Two bosons on a ring with two barriers

Two bosons (ħ = m = 1) move in the continuum on a ring of circumference 12, with −6 ≤ x ≤ 6, in the potential v(x) = 2χ[−1.5, −0.5] + 2χ[0.75, 1.25], where χ is 1 on its interval and 0 elsewhere. They have the Gaussian repulsion w(r) = 0.5 exp(−4r²) along the chord r = (12/π)|sin(πΔx/12)|. E is the lowest level without flux. What does a flux Φ of half a quantum do?

Bounds, including those on one-particle levels, are rounded outwards (lower ones down, upper ones up). Tabulated gaps come from the printed numbers.

The lowest one-particle levels are:
Φ | orbital | free wavenumber | energy to first order in v | certified at least
0 | 1 | 0 | 0 + 0.2500 | 0.0455
0 | 2, 3 | ±(1/6)π | 0.1371 + 0.2500 ± 0.1379 | 0.1853, 0.3950
0 | 4, 5 | ±(1/3)π | 0.5483 + 0.2500 ± 0.1198 | 0.7164, 0.8495
½ | 1, 2 | ±(1/12)π | 0.0343 + 0.2500 ± 0.2185 | 0.0465, 0.1803
Dropping w gives E ≥ 2 × 0.0455 = 0.0910.

A preliminary trial state gives E ≤ 0.15. Bazley's inequality w ≥ P[P(w + c)⁻¹P]⁻¹P − c holds for any projection P and shift c > 0. If P keeps the orbital products with energy under the cutoff 0.15 + c, all others stay at or above 0.15, and a finite matrix gives the bound. For the orbitals (1,1) alone, ⟨w⟩ ≈ 0.063 would become 1/15.99 − 0.05 ≈ 0.013 at c = 0.05. The cutoff 0.2 keeps one state and gives 0.103. The best trial state's main configurations in the first eight orbitals have these uncertified weights.
orbitals | energy | in that matrix's lowest state | in the best trial state
(1,1) | 2 × 0.0455 = 0.0910 | 1.0000 | 0.9714
(2,2) | 2 × 0.1853 = 0.3706 | left out | 0.0182
(1,3) | 0.0455 + 0.3950 = 0.4405 | left out | 0.0063
(3,3) | 2 × 0.3950 = 0.7900 | left out | 0.0019
(2,4) | 0.1853 + 0.7164 = 0.9017 | left out | 0.0008
(4,4) | 2 × 0.7164 = 1.4328 | left out | 0.0004
(3,5) | 0.3950 + 0.8495 = 1.2445 | left out | 0.0003
all others | – | under 0.0005 | 0.0007

Rayleigh–Ritz gives upper bounds, and gaps are relative to w's effect, 0.0494.
c | cutoff | states | lower | upper | gap | time
0.05 | 0.2 | 1 | 0.103 | 0.155 | 105% | 30 ms
0.3 | 0.45 | 4 | 0.125 | 0.146 | 43% | 30 ms
1 | 1.15 | 11 | 0.1360 | 0.1432 | 15% | 30 ms
3 | 3.15 | 34 | 0.1396 | 0.1413 | 3.4% | 30 ms
10 | 10.15 | 116 | 0.14037 | 0.14054 | 0.34% | 40 ms
30 | 30.15 | 347 | 0.140418 | 0.140430 | 0.024% | 0.14 s
At the fixed cutoff 10.15, c = 0.5 gives 0.138205, c = 5 gives 0.140233, c = 10 gives 0.140377 and c = 11 gives only the omitted states' 10.15 − 11 = −0.85. Altogether 0.140418 ≤ E ≤ 0.140430. Even without w, the enclosures of the orbital energies would leave a gap of 6.5×10⁻⁶.

The same method encloses the other state.
state | bound without w | main orbitals and weight | lower | upper | minus E
lowest level at Φ = ½ | 0.0930 | (1,1), 97% | 0.1430777 | 0.1430872 | [0.0026477, 0.0026692]
The flux raises the ground state by between 0.0026477 and 0.0026692.

Other repulsions give:
w | ground state at Φ = 0 | at Φ = ½ | shift
0.05 exp(−4r²) | [0.09730, 0.09732] | [0.09927, 0.09929] | [0.00195, 0.00199]
0.125 exp(−4r²) | [0.10598, 0.10600] | [0.10808, 0.10809] | [0.00208, 0.00211]
0.25 exp(−4r²) | [0.11901, 0.11903] | [0.12131, 0.12133] | [0.00228, 0.00232]
0.75 exp(−4r²) | [0.15682, 0.15684] | [0.15977, 0.15979] | [0.00293, 0.00297]